Heat-bath dynamics of the paths of a 3-state Markov chain

A doubly infinite sequence of the letters a, b, c is a stationary Markov chain, whose transition matrix is [[1,1,4], [4,1,1], [2,4,0]]/6. At rate 1 each site is redrawn given all the others. Bound the generator's gap Δ in equilibrium.

All bounds are rounded outwards (lower ones down, upper ones up). The percentage width comes from the printed bounds, as does the percentage after “at least”, which is rounded down.

Minus the generator is H = Σhᵢ, with projectors hᵢ = 1 − (conditional average over site i). In each context, with a dot for that site, the odds of a:b:c are
1:4:8 in a·a
1:1:16 in a·b
4:1:0 in a·c
2:2:1 in b·a
4:1:4 in b·b
16:1:0 in b·c
1:8:0 in c·a
1:2:0 in c·b
2:1:0 in c·c
The moves connect all fillings of 2 or more sites, so only constants are invariant.

Path coupling gives Δ ≥ κ if a one-site difference between two copies always heals faster, by κ, than it spreads. The same update rule extends to forbidden configurations, so the copies may pass through those. The difference heals at rate 1, and spreads at the total variation by which it shifts a neighbour's law. When the site beyond is a, b, c, that is:
difference | left | right | worst total
a/b | 32/117, 13/45, 2/9 | 27/65, 4/9, 12/85 | 11/15
a/c | 47/65, 46/85, 5/9 | 8/13, 8/9, 2/15 | 943/585
b/c | 8/9, 76/153, 1/3 | 22/45, 5/9, 14/51 | 13/9
So κ = 1 − 943/585 = −358/585, which fails.

On 2 free sites (in parentheses) between fixed ones, the slowest blocks of H are
a(aa,ab,ac,ba,bb,bc,ca,cb)a: [[2160,−360,−720,−360,0,0,−720,0], [−90,1915,−720,0,−65,0,0,−1040], [−90,−360,684,0,0,−234,0,0], [−90,0,0,1512,−468,−234,−720,0], [0,−65,0,−468,1807,−234,0,−1040], [0,0,−936,−468,−468,1872,0,0], [−90,0,0,−360,0,0,1490,−1040], [0,−65,0,0,−65,0,−130,260]]/1170, eigenvalues 0, 0.300, 0.736, 1.26, 1.70, …
a(aa,ab,ac,ba,bb,bc,ca,cb)b: [[2185,−65,−1040,−360,0,0,−720,0], [−65,2210,−1040,0,−65,0,0,−1040], [−65,−65,364,0,0,−234,0,0], [−90,0,0,1460,−130,−520,−720,0], [0,−65,0,−520,2145,−520,0,−1040], [0,0,−936,−520,−130,1586,0,0], [−90,0,0,−360,0,0,1230,−780], [0,−65,0,0,−65,0,−390,520]]/1170, characteristic polynomial x(x − 2)³(7020x⁴ − 28080x³ + 36869x² − 17578x + 2057), eigenvalues 0, 0.170, 0.756, 1.24, 1.83, …

The transfer matrix on a, b, c is [[1,1,4], [4,1,1], [2,4,0]]/6. From (x − 1)(12x² + 8x + 3) = 0 its top eigenvalue is 1, with left vector (26, 22, 21) and right (1, 1, 1). So P(aa) = 13/207, P(ab) = 13/207, P(ac) = 52/207, P(ba) = 44/207, P(bb) = 11/207, P(bc) = 11/207, P(ca) = 7/69, P(cb) = 14/69.

Upper bounds. A test function Σₓe^(ikx)uₓ gives Δ ≤ f/S, its Dirichlet form over its variance, per site. Below, [w] is 1 where the string w occurs and 0 elsewhere. For u = [c] at k = π, f sums probability × rate × |change|² over one direction of each move that contributes: a(c→a)a 52/621 × 1/13 × 1; a(c→a)b 104/621 × 1/18 × 1; a(c→b)a 52/621 × 4/13 × 1; a(c→b)b 104/621 × 1/18 × 1; b(c→a)a 11/621 × 2/5 × 1; b(c→a)b 22/621 × 4/9 × 1; b(c→b)a 11/621 × 2/5 × 1; b(c→b)b 22/621 × 1/9 × 1. S is the Fourier sum of the covariances at all distances, and both come from unrounded values. The best few distinct bounds from each length of string, with k the best multiple of π/2 or π/3 for each u:
u | mean | covariance at distance 0, 1, … | k | S | f | Δ ≤
[a] | 26/69 | 1118/4761, −377/4761, −169/28566 | 2π/3 | 0.381 | 0.126 | 0.331
[c] | 7/23 | 112/529, −49/529, 14/1587 | π | 8/23 | 0.0847 | 0.244
[a] − [c] | 5/69 | 3218/4761, −1405/4761, 793/28566 | π | 1606/1449 | 0.288 | 0.260
[b] − [c] | 1/69 | 2966/4761, −967/4761, −581/28566 | 2π/3 | 1.01 | 0.310 | 0.307
[ac] | 52/207 | 0.188, −0.0631, −104/14283 | 2π/3 | 0.3116 | 0.09007 | 0.290
[cb] | 14/69 | 770/4761, −196/4761, −266/14283 | 2π/3 | 154/549 | 487/5589 | 0.311
[acb] | 104/621 | 0.139, −0.0280, −0.0280 | 2π/3 | 0.252 | 0.0975 | 0.387
[cba] | 28/207 | 0.117, −784/42849, −784/42849 | 2π/3 | 0.2102 | 0.07859 | 0.374
Optimizing u on 2, 3, 4, 5, 6 sites (5, 14, 38, 104, 284 parameters, 0.4 s) gives Δ ≤ 0.148, 0.135, 0.134, 0.133, 0.133 at k = 3π/4.

Lower bounds. Let εₘ be the least nonzero level of m consecutive terms with the worst fixed boundary. Terms more than 1 apart commute, so their products are ≥ 0, and ‖h‖ ≤ 1. Squaring the block and adding its translates, as Knabe did, then gives Δ ≥ (mεₘ − 1)/(m − 1), which no length below makes positive. Gosset and Mozgunov's weights j(m + 1 − j) on the terms give (35/32)(ε₅ − 1/7) at m = 5. More flexibly, a semidefinite program makes Σᵢⱼhᵢhⱼ/(m − |i − j|) − γΣhᵢ/m + Y⊗1 − 1⊗Y ≥ 0 on the block, where Y acts on the excited states of m − 1 terms, within each class of strings that they connect. Over all translates Y cancels and only distant products are missing, so H² ≥ γH and Δ ≥ γ.
m | largest matrix | εₘ ≥ | that boundary | Gosset–Mozgunov | unknowns in Y | γ | seconds
2 | 8 | 0.1702 | a…b | none | 17 | fails (≈ −0.25) | 0.02
3 | 22 | 0.1637 | b…b | none | 178 | 0.0612 | 0.08
4 | 60 | 0.1552 | c…b | none | 1470 | 0.112 | 1
5 | 164 | 0.1539 | c…a | 0.0120 | – | not run | 0.06

What mattered at m = 4. Each version of that inequality is limited by a worst block state (uncertified), whose products at distance 0, 1, … add up to about the best γ, in units of its energy. With Y = 0 it has 8, 39, 43, 10% of its energy on successive terms, whereas Y forces equal shares.
version | % of its energy in the leading contexts | products by distance | γ
Y = 0 | a·b: 29, a·a: 24, b·b: 24, b·a: 9, the rest: 14 | 1.000, −1.175, 0.090, 0.002 | none
no products beyond distance 1 | a·b: 32, a·a: 26, b·b: 24, b·a: 8, the rest: 10 | 1.000, −1.063 | none
full | a·b: 25, a·a: 24, b·b: 22, b·a: 10, the rest: 19 | 1.000, −0.952, 0.058, 0.006 | 0.112

So 0.112 ≤ Δ ≤ 0.133, a width of 16% of the upper bound. The level ε₅ exceeds Δ by at least 15%.